Relaxation rate of a birth–death process with pairwise autocatalysis

A count n = 0, 1, 2, … rises by one at rate b(n) = 2 + 2n + 0.5n(n − 1) (inflow + division + pairwise autocatalysis) and falls by one at rate d(n) = n + n(n − 1) (decay + pairwise competition). Bound the generator's gap Δ, with no cut-off on n.

Bounds are rounded outwards (lower ones down, upper ones up), and the constant B in Hardy's inequality is rounded up. Percentages come from the printed bounds.

For any observable f, the differences f(n+1) − f(n) decay under a tridiagonal matrix whose row n is −d(n), a(n) = b(n) + d(n+1), −b(n+1). Constants drop out, so its lowest level is Δ. A positive trial vector with successive ratios v(n) gives Chen's Barta-type bound Δ ≥ inf κ(n), κ = a(n) − d(n)/v(n−1) − b(n+1)v(n).
With v = 1, κ = n − 1, and runs −1, 0, 1, 2, 3, 4, …. Its least value is at n = 0, and gives no bound.

From π(n+1)/π(n) = b(n)/d(n+1), the equilibrium π runs 0.108, 0.215, 0.215, 0.167, 0.115, 0.074, 0.045, 0.027, 0.015, 0.0087, 0.0049, 0.0027, …, with median 2. Hardy's inequality gives Δ ≥ 1/(4B), where B is the largest product of a tail's probability and the resistance Σ1/(πb) between it and the median. From the unrounded π, the largest on each side are 0.1075 × 5.813 for n ≤ 0 and 0.2951 × 1.208 for n ≥ 4. So Δ ≥ 1/(4 × 0.625) ≥ 0.400.

To force κ ≥ x, take p(n) = b(n+1)v(n) from the pivots p(n) = a(n) − x − b(n)d(n)/p(n−1):
n | b | d | a | p at x = 1.55, rounded down | at 1.56, up
0 | 2 | 0 | 3 | 1.45 | 1.44
1 | 4 | 1 | 8 | 3.691 | 3.663
2 | 7 | 4 | 16 | 6.863 | 6.796
3 | 11 | 9 | 27 | 11.02 | 10.88
4 | 16 | 16 | 41 | 16.21 | 15.92
5 | 22 | 25 | 58 | 22.52 | 21.9
6 | 29 | 36 | 78 | 30.09 | 28.77
7 | 37 | 49 | 101 | 39.19 | 36.43
8 | 46 | 64 | 127 | 50.32 | 44.63
9 | 56 | 81 | 156 | 64.3 | 52.81
10 | 67 | 100 | 188 | 82.25 | 59.58
11 | 79 | 121 | 223 | – | 61.01
12 | 92 | 144 | 261 | – | 42.3
13 | 106 | 169 | 302 | – | −123
As p(10) ≥ b(11), continue with v = 1. Then κ(11 + j) − 1.55 ≥ j + 8.45 ≥ 0, so Δ ≥ 1.55. The pivot −123 shows that a finite block has a level at or below 1.56, so Δ ≤ 1.56.

The same two tests, with x optimized:
pivots kept | tail v | Δ ≥ | Δ ≤ | width over the best upper bound | seconds
3 | 1 | 0.391 | 2.01 | 104% | 0.03
6 | 1 | 1.38 | 1.67 | 19% | 0.03
9 | 1 | 1.538 | 1.582 | 2.8% | 0.03
13 | 1 | 1.5559 | 1.5597 | 0.24% | 0.03
16 | 1 | 1.55693 | 1.55751 | 0.037% | 0.03
19 | 1 | 1.55704 | 1.55714 | 0.0064% | 0.03
22 | 1 | 1.55706 | 1.55708 | 0.0013% | 0.03

So 1.55706 ≤ Δ ≤ 1.55708, a width of 0.0013% of the upper bound. Hardy reaches 26% of that bound. The test function n has ⟨b⟩/Var n ≈ 12.26/4.677, about 1.68 times that bound (uncertified).